A Schur complement for the spin-1/2 XXZ model on a strip of four triangles

The bonds ⟨ij⟩ are 1–2, 1–3, 2–3, 2–4, 3–4, 3–5, 4–5, 4–6, 5–6. H = Σ J [Δ SᵢᶻSⱼᶻ − SᵢˣSⱼˣ − SᵢʸSⱼʸ], in the sector whose total Sᶻ is N below its maximum. Enclose the lowest eigenvalue E₀ for
  (a) N = 3; J = 4; Δ = 4
  (b) N = 3; J = 4; Δ = 0
  (c) N = 3; J = 4; Δ = 1/2

Bounds, including intermediate ones, are rounded outwards (lower ones down, upper ones up). Percentages come from the rounded numbers as printed.

(a) No off-diagonal element is positive, so by Perron–Frobenius some ground state is nonnegative and has every symmetry. Up to the site permutation (1 6)(2 5)(3 4), and flipping all spins, the amplitudes (with their weights) are ψ₁ on ↓↓↓↑↑↑ (2), ψ₂ on ↓↓↑↓↑↑ (2), ψ₃ on ↓↓↑↑↓↑ (4), ψ₄ on ↓↓↑↑↑↓ (4), ψ₅ on ↓↑↓↑↓↑ (2), ψ₆ on ↓↑↓↑↑↓ (4), ψ₇ on ↓↑↑↓↓↑ (2). The weight w counts the configurations that share an amplitude. H is symmetric for the squared norm Σ wψ², and ⟨H⟩ = Σ wψ(Hψ)/Σ wψ². On the amplitudes, H acts as
  (Hψ)₁ = 12ψ₁ − 2ψ₂ − 4ψ₃
  (Hψ)₂ = −2ψ₁ − 4ψ₂ − 4ψ₃ − 4ψ₄
  (Hψ)₃ = −2ψ₁ − 2ψ₂ − 12ψ₃ − 2ψ₄ − 2ψ₅ − 2ψ₆ − 2ψ₇
  (Hψ)₄ = −2ψ₂ − 2ψ₃ − 4ψ₄ − 4ψ₆ − 2ψ₇
  (Hψ)₅ = −4ψ₃ − 4ψ₅ − 4ψ₆ − 2ψ₇
  (Hψ)₆ = −2ψ₃ − 4ψ₄ − 2ψ₅ − 14ψ₆ − 2ψ₇
  (Hψ)₇ = −4ψ₃ − 4ψ₄ − 2ψ₅ − 4ψ₆ − 20ψ₇

Single out ψ₇, which has the lowest diagonal entry. Call its index a, and write Hₐₖ for the coefficient of ψₖ in (Hψ)ₐ. The block Q of the other amplitudes has no positive off-diagonal element. So for any positive vector u, it exceeds the diagonal matrix of the ratios dₖ = (Qu)ₖ/uₖ by a sum of squares. Eliminating those amplitudes then proves H ≥ E, if E is below every dₖ and Σₖ HₐₖHₖₐ/(dₖ − E) ≤ Hₐₐ − E. With u = (1, …, 1) the ratios are 6, −14, −22, −12, −12, −22, and E = −25.55 passes:
  8/(−22 + 25.55) + 8/(−12 + 25.55) + 4/(−12 + 25.55) + 8/(−22 + 25.55) ≤ 5.3927 ≤ −20 + 25.55 = 5.55.

With u = (1, 2, 4, 3, 3, 5) the ratios are −8, −19, −19, −44/3, −16, −96/5, and E = −24.36 passes:
  8/(−19 + 24.36) + 8/(−44/3 + 24.36) + 4/(−16 + 24.36) + 8/(−96/5 + 24.36) ≤ 4.3468 ≤ −20 + 24.36 = 4.36.

For an upper bound, ψ = (1, 3, 9, 6, 7, 11, 27) has Hψ = (−30, −74, −218, −146, −162, −264, −658) and ⟨H⟩ = (−60 − 444 − 7848 − 3504 − 2268 − 11616 − 35532)/(2 + 18 + 324 + 144 + 98 + 484 + 1458) = −7659/316 ≤ −24.2373. Second-order perturbation theory, Hₐₐ − Σₖ HₐₖHₖₐ/(Hₖₖ − Hₐₐ), gives −20 − 1 − 1/2 − 1/4 − 4/3 ≈ −23.083, provably too high.

Hence −24.36 ≤ E₀ ≤ −24.2373, a gap of 2.9% of the trial energy's depth below the best unsymmetrized configuration (at −20). Numerically (uncertified) E₀ ≈ −24.2427, so the lower bound has 96% of the slack.

(b) Now
  (Hψ)₁ = −2ψ₂ − 4ψ₃
  (Hψ)₂ = −2ψ₁ − 4ψ₃ − 4ψ₄
  (Hψ)₃ = −2ψ₁ − 2ψ₂ − 2ψ₄ − 2ψ₅ − 2ψ₆ − 2ψ₇
  (Hψ)₄ = −2ψ₂ − 2ψ₃ − 4ψ₆ − 2ψ₇
  (Hψ)₅ = −4ψ₃ − 4ψ₆ − 2ψ₇
  (Hψ)₆ = −2ψ₃ − 4ψ₄ − 2ψ₅ − 2ψ₆ − 2ψ₇
  (Hψ)₇ = −4ψ₃ − 4ψ₄ − 2ψ₅ − 4ψ₆

Single out ψ₆. With u = (1, …, 1) the ratios are −6, −10, −10, −6, −6, −10, and E = −12 passes:
  4/(−10 + 12) + 16/(−6 + 12) + 8/(−6 + 12) + 8/(−10 + 12) ≤ 10.0000 ≤ −2 + 12 = 10.

With u = (16, 25, 31, 29, 30, 39) the ratios are −87/8, −272/25, −278/31, −190/29, −101/15, −100/13, and E = −11.23 passes:
  4/(−278/31 + 11.23) + 16/(−190/29 + 11.23) + 8/(−101/15 + 11.23) + 8/(−100/13 + 11.23) ≤ 9.2287 ≤ −2 + 11.23 = 9.23.

For an upper bound, ψ = (3, 5, 6, 6, 6, 7, 8) has Hψ = (−34, −54, −70, −66, −68, −78, −88) and ⟨H⟩ = (−204 − 540 − 1680 − 1584 − 816 − 2184 − 1408)/(18 + 50 + 144 + 144 + 72 + 196 + 128) = −526/47 ≤ −11.1914. Second-order perturbation theory gives −2 − 2 − 8 − 4 − 4 = −20, provably too low.

Hence −11.23 ≤ E₀ ≤ −11.1914, a gap of 0.34% of the trial energy's depth below the best unsymmetrized configuration (at 0). Numerically E₀ ≈ −11.1971, so the lower bound has 85% of the slack.

(c) Now
  (Hψ)₁ = (3/2)ψ₁ − 2ψ₂ − 4ψ₃
  (Hψ)₂ = −2ψ₁ − (1/2)ψ₂ − 4ψ₃ − 4ψ₄
  (Hψ)₃ = −2ψ₁ − 2ψ₂ − (3/2)ψ₃ − 2ψ₄ − 2ψ₅ − 2ψ₆ − 2ψ₇
  (Hψ)₄ = −2ψ₂ − 2ψ₃ − (1/2)ψ₄ − 4ψ₆ − 2ψ₇
  (Hψ)₅ = −4ψ₃ − (1/2)ψ₅ − 4ψ₆ − 2ψ₇
  (Hψ)₆ = −2ψ₃ − 4ψ₄ − 2ψ₅ − (7/2)ψ₆ − 2ψ₇
  (Hψ)₇ = −4ψ₃ − 4ψ₄ − 2ψ₅ − 4ψ₆ − (5/2)ψ₇

Single out ψ₆. With u = (4, 6, 8, 7, 8, 11) the ratios are −19/2, −71/6, −21/2, −107/14, −29/4, −207/22, and E = −12.61 passes:
  4/(−21/2 + 12.61) + 16/(−107/14 + 12.61) + 8/(−29/4 + 12.61) + 8/(−207/22 + 12.61) ≤ 9.1088 ≤ −3.5 + 12.61 = 9.11.

For an upper bound, ψ = (4, 7, 10, 9, 9, 11, 14) has Hψ = (−48, −175/2, −123, −221/2, −233/2, −281/2, −173) and ⟨H⟩ = (−384 − 1225 − 4920 − 3978 − 2097 − 6182 − 4844)/(32 + 98 + 400 + 324 + 162 + 484 + 392) ≤ −12.4894. Second-order perturbation theory gives −7/2 − 2 − 16/3 − 8/3 − 8 = −21.5, provably too low.

Hence −12.61 ≤ E₀ ≤ −12.4894, a gap of 1.2% of the trial energy's depth below the best unsymmetrized configuration (at −5/2). Numerically E₀ ≈ −12.4948, so the lower bound has 96% of the slack.